47 electrons with spin and two valleys in a two-dimensional parabolic dot

N = 47 electrons with spin and two valleys have H = Σ½(pᵢ² + rᵢ²) + ΣV(rᵢⱼ) on ℝ², in oscillator units, with V = 0.25/r for each of 1081 pair distances r. E is the ground-state energy.

Bounds are rounded outwards (lower ones down, upper ones up), and the constants in the Onsager bound in the safe direction. Gaps come from the printed numbers.

Filling shells gives 4 × 1 + 8 × 2 + 12 × 3 + 16 × 4 + 7 × 5 = 155 for V = 0, of which 154 is internal. Keeping fractions x of the internal kinetic energy and y of the trap leaves 154√(xy).

Tangent: convexity in r² gives 1/r ≥ 3/(2 × 3) − r²/(2 × 3³). Over 1081 pairs that uses 47 × 0.25/3³ = 0.43519 of the trap, so E ≥ 1 + 154√0.56481 + 405.375/3, at least 251.86.

Pairs: give them 0.05 of the kinetic energy and 0.48 of the trap, as 0.1p²/47 + 0.48r²/94 + 0.25/r each. Its levels are certified to be at least 0.1348 if even and 0.1351 if odd, and the Young diagram [4¹¹,3] allows the most even pairs, (1081 − 184)/2 = 448.5. So E ≥ 1 + 154√(0.95 × 0.52) + 448.5 × 0.1348 + 632.5 × 0.1351 ≥ 255.14. Giving them everything, as Hall and Post do, yields 224.12.

Onsager: centre a countercharge 47 on the centre of mass, ρ = 0, with surface density ∝ √(3.8² − ρ²). In the plane its potential is at least 35.25π(1 − ρ²/28.88)/3.8, and its self-energy is 662.7π/3.8. Spreading each electron on a sphere of radius 3.8/√141 costs at most √141/3.8. As field energy is positive, ΣV + 0.50455 × ½Σρᵢ² ≥ 0.25 × (821.815 − 146.867) up to rounding, so E ≥ 1 + 154√0.49545 + 168.737, at least 278.13.

From above, average the C(20, 7) determinants of least quanta at internal frequency Ω. By relative quanta q, with 1/r in units of √(πΩ/2):
q | pairs | ⟨1/r⟩ | product
0 | 352239/2432 | 1 | 144.835
1 | 175985/608 | 1/2 | 144.725
2 | 204255/1216 | 1/2 | 83.986
3 | 68965/304 | 3/8 | 85.072
4 | 30135/304 | 3/8 | 37.173
5 | 62025/608 | 5/16 | 31.880
6 | 38157/1216 | 5/16 | 9.806
7 | 2695/152 | 35/128 | 4.848
8 | 3969/2432 | 35/128 | 0.446
The sum is 542.771, so the energy is 1 + 77(Ω + 1/Ω) + 170.066√Ω, and Ω = 0.65 gives E ≤ 306.63.

Relative to the shift 306.63 − 155, the gaps are 36% for the tangent, 34% for pairs and 19% for Onsager, so 278.13 ≤ E ≤ 306.63.

For other N:
N | free | tangent point | tangent bound | radius | Onsager | Ω | upper
23 | 53 | 2.45 | 80.30 | 3.15 | 84.33 | 0.69 | 95.90
46 | 150 | 2.95 | 243.27 | 3.75 | 268.29 | 0.65 | 296.03
48 | 160 | 3 | 260.51 | 3.8 | 288.09 | 0.65 | 317.33
94 | 434 | 3.6 | 761.35 | 4.55 | 878.61 | 0.6 | 945.70